Spin conditions in density-matrix bounds: MgCl⁺ at 3.1 Å, (8e, 8o)

The bond is stretched from 2.15 to 3.1 Å. H is the Coulomb Hamiltonian of 8 electrons in the 8 natural orbitals of a CASSCF/cc-pVDZ solution, averaged equally over ³B₁ and ¹A₁, with 10 inner orbitals (6 a₁, 2 b₁, 2 b₂) kept full. This finite model is defined by its integrals in double precision, and its lower bounds say nothing about the continuum.

Orbitals (C2v labels; main atomic weights; outer means beyond the valence shells):
1 (b₂): Cl 3pπ
2 (a₁): Cl 3sσ
3 (a₁): σ; Cl 3p 79%, Mg 3s 20%
4 (b₁): Cl 3pπ
5 (a₁): σ*; Mg 3s 78%, Cl 3p 20%
6 (a₁): outer Cl dσ
7 (b₂), 8 (b₁): outer Cl dπ

The determinant Φ with occupations |22211000⟩ and unpaired spins up lies at −658.8087 hartree. E is H's lowest triplet eigenvalue, in millihartree (mEh) from there, and −E will be called the correlation energy. How much does each way of imposing the spin tighten the lower bound, and can the bounds order the triplet and the singlet of this H?

Energy bounds are rounded outwards (lower ones down, upper ones up). The gaps and percentages that follow come from the printed numbers.

⟨H⟩ is linear in the one- and two-electron density matrices (the moments), so its minimum under conditions that every state obeys is a lower bound, here certified in interval arithmetic. The minimizing moments are called the optimum. With annihilators a, occupations n = a†a and their total N, ⟨B†B⟩ ≥ 0 for any linear combination B of monomials aa (D), a†a† (Q) or a†a (G). For aaa (T1) or a†aa (T2), the three-electron terms cancel in ⟨B†B + BB†⟩ ≥ 0. T2′ is ⟨B†B + CC†⟩ ≥ 0, where C is of type a†aa and B adds single annihilators to it.

Full CI (592 ³B₁ functions) gives a state Ψ with the leading weights |22211000⟩ 0.878, |22112000⟩ 0.101, |12111110⟩ 0.0031, |21121001⟩ 0.0031, |22011200⟩ 0.0019, |22101101⟩ 0.0016 and occupations 1.992, 1.992, 1.880, 1.001, 1.099, 0.013, 0.012, 0.011. Another triplet lies only about 11 mEh higher, so an optimum may resemble a mixture of states more than Ψ. Ψ proves E ≤ −76.361 and is numerically exact, so a lower bound's gap to that is its own slack. The lowest singlet (¹A₁, led by |22220000⟩ 0.648, |22121000⟩ 0.208) is at most −84.375, the lowest quintet (⁵B₁, led by |22111100⟩ 0.929, |12211010⟩ 0.049) is at most 745.8 and the lowest septet (⁷B₁, led by |12111110⟩ 0.989, |11021111⟩ 0.0028) is at most 1582.9.

With only ⟨X(N − 8)⟩ = 0, for X = 1 or a†a, every spin is admitted, so the singlet caps the bound at −84.375. ⟨X(S_z − 1)⟩ = 0 admits every S ≥ 1. ⟨S²⟩ = 2 on spin-averaged moments admits mixtures, such as 2/3 singlet and 1/3 quintet (2/3×0 + 1/3×6 = 2). Those trial states give 2/3×(−84.375) + 1/3×745.8 ≈ 192.4, which is above E, so this mixture does no harm. One can also fix ⟨S²⟩ together with any S_z of the triplet. In the top component, S_z = 1, which is Ψ's and has 5 ↑ and 3 ↓ electrons, ⟨S₋S₊⟩ = 2 − 1×2 = 0, so ⟨XS₊⟩ = 0 as well.

Lower bounds on E, with gaps over the correlation energy (– was not run):
imposed | moments | DQG | DQG+T1 | DQG+T1+T2′ | seconds | ⟨S²⟩ at DQG
no spin | 352 | −113.5 (49%) | −99.7 (31%) | −84.93 (11%) | 0.2/0.4/2.6 | 0.50
S², averaged | 352 | −102.7 (34%) | −89.68 (17%) | −77.237 (1.1%) | 0.2/0.4/2.6 | 2.00
S_z = 1 alone | 876 | −87.16 (14%) | −80.22 (5.1%) | – | 1.0/2.1 | 2.01
S², S_z = 0 | 876 | −101.0 (32%) | −86.89 (14%) | – | 1/1.7 | 2.00
S², S_z = 1, S₊ | 876 | −86.85 (14%) | −80.10 (4.9%) | −76.464 (0.13%) | 1.1/2.0/13 | 2.00

The top component closes 60% of the averaged DQG gap. In a true triplet, the projection theorem gives that component's n↑, n↓ = n/2 ± 1/2 ⟨s·S⟩ for an orbital with occupation n and spin s. At the DQG optima (uncertified):
orbital | n↑, n↓ in Ψ | top component | averaged n | averaged ⟨s·S⟩ | implied n↑, n↓
1 | 0.996, 0.996 | 0.994, 0.882 | 1.894 | 0.097 | 0.996, 0.899
2 | 0.998, 0.994 | 0.995, 0.993 | 1.985 | −0.012 | 0.987, 0.999
3 | 0.991, 0.889 | 0.991, 0.779 | 1.719 | 0.268 | 0.994, 0.726
4 | 0.996, 0.005 | 0.993, 0.240 | 1.275 | 0.715 | 0.995, 0.280
5 | 0.997, 0.102 | 0.997, 0.089 | 1.073 | 0.936 | 1.005, 0.069
6 | 0.008, 0.006 | 0.011, 0.006 | 0.019 | −0.004 | 0.008, 0.012
7 | 0.006, 0.006 | 0.009, 0.007 | 0.018 | 0.000 | 0.009, 0.009
8 | 0.008, 0.003 | 0.010, 0.004 | 0.018 | 0.000 | 0.009, 0.009
No triplet has n₅↑ = 1.005.

Even in the top component, the DQG optimum violates T1, for example on orbitals 1, 4 [Cl 3pπ] and 7 [outer Cl dπ]. For B = a₇↓a₄↓a₁↓ (braces are anticommutators), {B†, B} = n₁↓n₄↓n₇↓ + (1−n₁↓)(1−n₄↓)(1−n₇↓) = 1 − n₁↓ − n₄↓ − n₇↓ + n₁↓n₄↓ + n₁↓n₇↓ + n₄↓n₇↓ has the mean 0.0003 in Ψ, but −0.0012 in that optimum. Alone, this inequality gives E ≥ −86.81, closing 0.4% of the gap.

There too, the DQG optimum violates T2, for example on orbitals 1 [Cl 3pπ], 2 [Cl 3sσ] and 8 [outer Cl dπ]. For B = a†₁↓a₈↑a₂↓, {B†, B} = (1−n₁↓)n₂↓n₈↑ + n₁↓(1−n₂↓)(1−n₈↑) = n₁↓ − n₁↓n₂↓ − n₁↓n₈↑ + n₂↓n₈↑ has the mean 0.003 in Ψ, but −0.002 in that optimum. Alone, this inequality gives E ≥ −86.83, closing 0.2% of the gap.

With averaged moments, the DQG optimum violates T1, for example on orbitals 2 [Cl 3sσ], 4 [Cl 3pπ] and 8 [outer Cl dπ]. For B = a₈↑a₄↑a₂↑, {B†, B} = n₂↑n₄↑n₈↑ + (1−n₂↑)(1−n₄↑)(1−n₈↑) = 1 − n₂↑ − n₄↑ − n₈↑ + n₂↑n₄↑ + n₂↑n₈↑ + n₄↑n₈↑ has the mean 0.003 in the averaged Ψ, but −0.003 in that optimum.

The singlet is bounded with averaged moments and ⟨S²⟩ = 0. With the top component's bounds and the two trial energies, that encloses its height above the triplet.
conditions | singlet ≥ | at least | at most
DQG | −108.5 | −108.5 − (−76.361) = −32.139 | −84.375 − (−86.85) = 2.475
DQG+T1 | −95.74 | −95.74 − (−76.361) = −19.379 | −84.375 − (−80.10) = −4.275
DQG+T1+T2′ | −84.824 | −84.824 − (−76.361) = −8.463 | −84.375 − (−76.464) = −7.911
DQG+T1 proves that the singlet is the lower of the two in these orbitals, and the last rung pins the splitting to a width of 0.552, or 6.9% of the trial energies' difference.